Interstitial ordering on the fcc lattice, with a hard core, V₂, V₃ and V₄

The infinite fcc lattice consists of the integer points (x, y, z) with x + y + z even, with metric R² = x² + y² + z². Each site has an occupation n = 0 or 1, and H = Σ V nᵢnⱼ, counting each pair once, with couplings labelled by symmetry class. No two particles may form a pair of class 1. The particles model guest atoms in the octahedral holes of an fcc host, ignoring any lower symmetry of the host.

class | R² | example | pairs per site
1 | 2 | (0,0,0) to (1,1,0) | 6
2 | 4 | (0,0,0) to (2,0,0) | 3
3 | 6 | (0,0,0) to (2,1,1) | 12
4 | 8 | (0,0,0) to (2,2,0) | 6

Bound the least energy per site E₀ at each filling θ from 0 to close packing, for (V₂, V₃, V₄) = (−20, 11, 17), (12, 11, −12), (3, 2, 2) and (10, 8, 1).

With spatial averages θ = ⟨n⟩ and P = ⟨nᵢnⱼ⟩, the energy per site is E = 3V₂P₂ + 12V₃P₃ + 6V₄P₄. An inequality that holds in every state of a small cluster can be averaged over all the cluster's symmetry images. That makes it a linear constraint on these moments in any configuration, periodic or not. Below, a, b, c, … are the values on a cluster's sites, in order, and brackets give the classes of their pairs. Coexisting domains of two structures attain the chord between their points (θ, E). Kanamori's method proves a chord to be E₀ by writing E minus the chord as a sum of nonnegative terms.

For (−20, 11, 17), E = −60P₂ + 132P₃ + 102P₄. A search of periodic cells suggests these structures, with moments (θ, P₂, P₃, P₄):
I: the empty lattice; (0, 0, 0, 0); E = 0
II: particles only at (0,0,0), with periods (2,0,0), (1,3,0), (1,0,3) (9-site cell); (1/9, 1/27, 0, 0); E = −20/9
III: particles only where 3x + z ≡ 0 mod 6 (6-site cell); (1/6, 1/9, 0, 1/18); E = −1
IV: particles only where 2x + z ≡ 0 mod 4 (4-site cell); (1/4, 1/6, 1/12, 1/12); E = 19/2

On the tetrahedron a (0,0,0), b (2,0,0), c (0,2,0), d (0,0,2) [ab, ac, ad in class 2; bc, bd, cd in 4], the integer N = b+c+d−a has ⟨N⟩ = 2θ and ⟨N²⟩ = 4θ − 6P₂ + 6P₄, so N(N−1) ≥ 0 gives L₁ = θ − 3P₂ + 3P₄ ≥ 0.
Chord I–II is exact, as E + 20θ = 20L₁ + 132P₃ + 42P₄ ≥ 0.
On the 10-site cluster a (0,0,0), b (1,1,0), c (2,2,0), d (1,0,1), e (0,1,1), f (2,1,1), g (1,2,1), k (2,0,2), l (1,1,2), m (0,2,2) [ab, ad, ae, bc, bd, be, bf, bg, cf, cg, de, df, dk, dl, eg, el, em, fg, fk, fl, gl, gm, kl, lm excluded; bl, dg, ef in 2; af, ag, al, bk, bm, cd, ce, cl, dm, ek, fm, gk in 3; ac, ak, am, ck, cm, km in 4], N = a+b+c+d+e+f+g+k+l+m has ⟨N⟩ = 10θ and ⟨N²⟩ = 10θ + 6P₂ + 24P₃ + 12P₄, so (N−1)(N−2) ≥ 0 gives L₂ = 1 − 10θ + 3P₂ + 12P₃ + 6P₄ ≥ 0.
Chord II–III is exact, as E − (22θ − 14/3) = (74/3)L₁ + (14/3)L₂ + 76P₃ ≥ 0.
On (0,0,0), (2,0,0), (0,2,0) [ab, ac in 2; bc in 4], (b+c−a)(b+c−a−1) ≥ 0 gives L₃ = θ − 2P₂ + P₄ ≥ 0.
On the centred hexagon a (0,1,−1), b (1,2,−1), c (0,0,0), d (1,1,0), e (2,2,0), f (1,0,1), g (2,1,1) [ab, ac, ad, bd, be, cd, cf, de, df, dg, eg, fg excluded; ae, af, bc, bg, cg, ef in 3; ag, bf, ce in 4], N = a+b+c+d+e+f+g has ⟨N⟩ = 7θ and ⟨N²⟩ = 7θ + 12P₃ + 6P₄, so (N−1)(N−2) ≥ 0 gives L₄ = 1 − 7θ + 6P₃ + 3P₄ ≥ 0.
Chord III–IV is exact, as E − (126θ − 22) = 4L₁ + 24L₃ + 22L₄ ≥ 0.
On the tetrahedron a (0,0,0), b (2,2,0), c (1,0,1), d (0,1,1) [ac, ad, cd excluded; bc, bd in 3; ab in 4], N = a−b+c+d has ⟨N⟩ = 2θ and ⟨N²⟩ = 4θ − 4P₃ − 2P₄, so N(N−1) ≥ 0 gives L₅ = θ − 2P₃ − P₄ ≥ 0.
Also 1/4 − θ = (1/4)L₄ + (3/4)L₅, so IV is close-packed.

So at chemical potential μ the ground state has θ = 1/9 for −20 < μ < 22 and θ = 1/6 for 22 < μ < 126. A linear program at fixed θ also bounds E₀, starting from the range that the one-site moment leaves each term alone (Fréchet's inequalities). The table gives its bound at the θ of II, III and IV as larger clusters are admitted, and the worst gap there, relative to |E| = 19/2 of IV.

θ | 1/9 | 1/6 | 1/4 | gap
each term alone (Fréchet) | −20/3 | −10 | −15 | 258%
plus L on ≤ 3 sites | −10/3 | −5 | −15/2 | 179%
plus L on ≤ 4 sites | −20/9 | −10/3 | −5 | 153%
plus L on ≤ 7 sites | −20/9 | −1 | 19/2 | 0
plus L on ≤ 10 sites | −20/9 | −1 | 19/2 | 0

For (12, 11, −12), E = 36P₂ + 132P₃ − 72P₄. The candidates are:
I: θ = 0, E = 0
V: particles only at (0,0,0), with periods (2,2,0), (2,0,2), (0,2,2) (8-site cell); (1/8, 0, 0, 1/8); E = −9
VI: particles only at (0,0,0), with periods (2,0,0), (0,2,0), (0,0,2) (4-site cell); (1/4, 1/4, 0, 1/4); E = −9

Chord I–V is exact, as E + 72θ = 72L₅ + 36P₂ + 276P₃ ≥ 0.
On a (1,0,−1), b (1,−1,0), c (0,0,0), d (2,0,0), e (1,1,0), f (0,−1,1), g (1,0,1), k (0,1,1) [ab, ac, ad, ae, bc, bd, bf, bg, ce, cf, cg, ck, de, dg, eg, ek, fg, gk excluded; ag, be, cd, fk in 2; af, ak, bk, df, dk, ef in 3], N = a+b+c+d+e+f+g+k has ⟨N⟩ = 8θ and ⟨N²⟩ = 8θ + 8P₂ + 12P₃, so (N−1)(N−2) ≥ 0 gives L₆ = 1 − 8θ + 4P₂ + 6P₃ ≥ 0.
Chord V–VI is exact, as E + 9 = 72L₅ + 9L₆ + 222P₃ ≥ 0.
So θ = 1/8 for −72 < μ < 0.

For (3, 2, 2), E = 9P₂ + 24P₃ + 12P₄. The candidates are:
I: θ = 0, E = 0
VII: particles only where 4x − y + 3z ≡ 0 mod 13 (13-site cell); (1/13, 0, 0, 0); E = 0
II: θ = 1/9, E = 1/3
VIII: particles only where 3x − 2y − z ≡ 0 mod 7 (7-site cell); (1/7, 0, 1/28, 0); E = 6/7
IX: particles only where 2x + z ≡ 0 mod 5 (5-site cell); (1/5, 1/15, 1/15, 0); E = 11/5
IV: θ = 1/4, E = 9/2

Chord I–VII is exact, as E = 9P₂ + 24P₃ + 12P₄ ≥ 0.
On a (1,0,−1), b (0,1,−1), c (2,1,−1), d (1,2,−1), e (0,0,0), f (2,0,0), g (1,1,0), k (0,2,0), l (2,2,0), m (1,0,1), o (0,1,1), p (2,1,1), r (1,2,1) [36 pairs excluded; ad, am, bc, bo, cp, dr, ef, ek, fl, kl, mr, op in 2; ak, al, ao, ap, bf, bl, bm, br, ce, ck, cm, cr, de, df, do, dp, ep, er, fo, fr, km, kp, lm, lo in 3; ar, bp, co, dm, el, fk in 4], N = a+b+c+d+e+f+g+k+l+m+o+p+r has ⟨N⟩ = 13θ and ⟨N²⟩ = 13θ + 24P₂ + 48P₃ + 12P₄, so (N−1)(N−2) ≥ 0 gives L₇ = 1 − 13θ + 12P₂ + 24P₃ + 6P₄ ≥ 0.
Chord VII–II is exact, as E − ((39/4)θ − 3/4) = (3/4)L₇ + 6P₃ + (15/2)P₄ ≥ 0.
Chord II–VIII is exact, as E − ((33/2)θ − 3/2) = L₂ + (1/2)L₇ + 3P₄ ≥ 0.
On the sites of L₇, N = a+b+c+d+e+f+2g+k+l+m+o+p+r has ⟨N⟩ = 14θ and ⟨N²⟩ = 16θ + 24P₂ + 48P₃ + 12P₄, so (N−2)(N−3) ≥ 0 gives L₈ = 1 − 9θ + 4P₂ + 8P₃ + 2P₄ ≥ 0.
Chord VIII–IX is exact, as E − ((47/2)θ − 5/2) = L₂ + (3/2)L₈ + 3P₄ ≥ 0.
On the regular octahedron a (1,0,−1), b (1,−1,0), c (0,0,0), d (2,0,0), e (1,1,0), f (1,0,1) [ab, ac, ad, ae, bc, bd, bf, ce, cf, de, df, ef excluded; af, be, cd in 2], N = a+b+c+d+e+f has ⟨N⟩ = 6θ and ⟨N²⟩ = 6θ + 6P₂, so (N−1)(N−2) ≥ 0 gives L₉ = 1 − 6θ + 3P₂ ≥ 0.
Chord IX–IV is exact, as E − (46θ − 7) = 4L₄ + 3L₉ ≥ 0.
So θ = 1/13 for 0 < μ < 39/4, θ = 1/9 for 39/4 < μ < 33/2, θ = 1/7 for 33/2 < μ < 47/2 and θ = 1/5 for 47/2 < μ < 46. At θ = 1/4 the linear program's bound, with Fréchet's inequalities always kept, drops from 9/2 to 23/6 without L₄ and 57/16 without L₉. No other single L matters there.

For (10, 8, 1), E = 30P₂ + 96P₃ + 6P₄. The candidates are:
I: θ = 0, E = 0
VII: θ = 1/13, E = 0
X: particles only where 3x + 9y − z ≡ 0 mod 24 (12-site cell); (1/12, 0, 0, 1/72); E = 1/12
V: θ = 1/8, E = 3/4
XI: particles only at (0,0,0), (0,2,0), (0,0,2), with periods (2,2,2), (2,−2,2), (−2,2,2) (16-site cell); (3/16, 1/8, 0, 1/8); E = 9/2
VI: θ = 1/4, E = 9

Chord I–VII is exact, as E = 30P₂ + 96P₃ + 6P₄ ≥ 0.
Chord VII–X is exact, as E − (13θ − 1) = L₇ + 18P₂ + 72P₃ ≥ 0.
On a (1,0,−1), b (0,1,−1), c (2,1,−1), d (1,2,−1), e (1,−1,0), f (0,0,0), g (2,0,0), k (−1,1,0), l (1,1,0), m (0,2,0), o (2,2,0), p (1,0,1), r (0,1,1), s (2,1,1), t (1,2,1), add these lines, whose means follow the arrows:
  e + k − 6(a + b + c + d + f + g + l + m + o + p + r + s + t) → −76θ
  7(cs + dt) + 6(ad + ap + bc + br + fg + fm + go + mo + pt + rs) + 3(el + kl) → 80P₂
  7(ce + dk + es + kt) + 6(am + ao + ar + as + bg + bo + bp + bt + cf + cm + cp + ct + df + dg + dr + ds + fs + ft + gr + gt + mp + ms + op + or) → 172P₃
  6(at + bs + cr + dp + fo + gm) − 8ek → 28P₄
  3(eo + ko) − (ck + de + em + et + gk + ks) → 0, in a further class 5, with R² = 10
Over 190 allowed states the least sum is −6, so L₁₀ = 3 − 38θ + 40P₂ + 86P₃ + 14P₄ ≥ 0.
Chord X–V is not proved: E − (16θ − 29/23) = (2/23)L₇ + (9/23)L₁₀ + (306/23)P₂ + (1386/23)P₃ ≥ 0 falls 1/92 short, at moments (2/23, 0, 0, 1/46) for which no structure was found.
On a (1,0,−1), b (0,1,−1), c (2,1,−1), d (1,−1,0), e (0,0,0), f (2,0,0), g (1,1,0), k (0,2,0), l (2,2,0), m (0,−1,1), o (2,−1,1), p (1,0,1), r (0,1,1), s (2,1,1), t (1,2,1), u (0,0,2), v (2,0,2), w (1,1,2), add:
  −2(b + c + k + l + m + o + u + v) − 3(a + d + t + w) − 4(e + f + r + s) − 6(g + p) → −56θ
  3(ap + dg + gw + pt) + 2(ef + rs) + bc + br + cs + ek + eu + fl + fv + kl + mo + mr + os + uv → 28P₂
  2(ak + al + am + ao + ar + as + bd + bp + bt + cd + cp + ct + dr + ds + du + dv + es + et + ew + fr + ft + fw + gm + go + gu + gv + kp + kw + lp + lw + mw + ow + tu + tv) + bf + bl + ce + ck + eo + fm + ks + lr + mv + ou + rv + su → 80P₃
  bs + cr + el + ev + fk + fu + ms + or → 8P₄
Over 631 allowed states the least sum is −6, so L₁₁ = 3 − 28θ + 14P₂ + 40P₃ + 4P₄ ≥ 0.
Chord V–XI is exact, as E − (60θ − 27/4) = (9/4)L₆ + (3/2)L₁₁ + (45/2)P₃ ≥ 0.
On a (0,−1,−1), b (1,0,−1), c (1,−1,0), d (0,0,0), e (2,0,0), f (1,1,0), g (1,0,1), k (0,1,1) [ab, ac, ad, bc, bd, be, bf, cd, ce, cg, df, dg, dk, ef, eg, fg, fk, gk excluded; bg, cf, de in 2; ae, af, ag, bk, ck, ek in 3; ak in 4], N = a+b+c+d+e+f+g+k has ⟨N⟩ = 8θ and ⟨N²⟩ = 8θ + 6P₂ + 12P₃ + 2P₄, so (N−1)(N−2) ≥ 0 gives L₁₂ = 1 − 8θ + 3P₂ + 6P₃ + P₄ ≥ 0.
Chord XI–VI is exact, as E − (72θ − 9) = 3L₆ + 6L₁₂ + 42P₃ ≥ 0.
So θ = 1/13 for 0 < μ < 13 and θ = 3/16 for 60 < μ < 72. This leaves out the structures next to an unproved chord.

The searches whose results were kept took 0.4 s, with candidate clusters and inequalities already listed.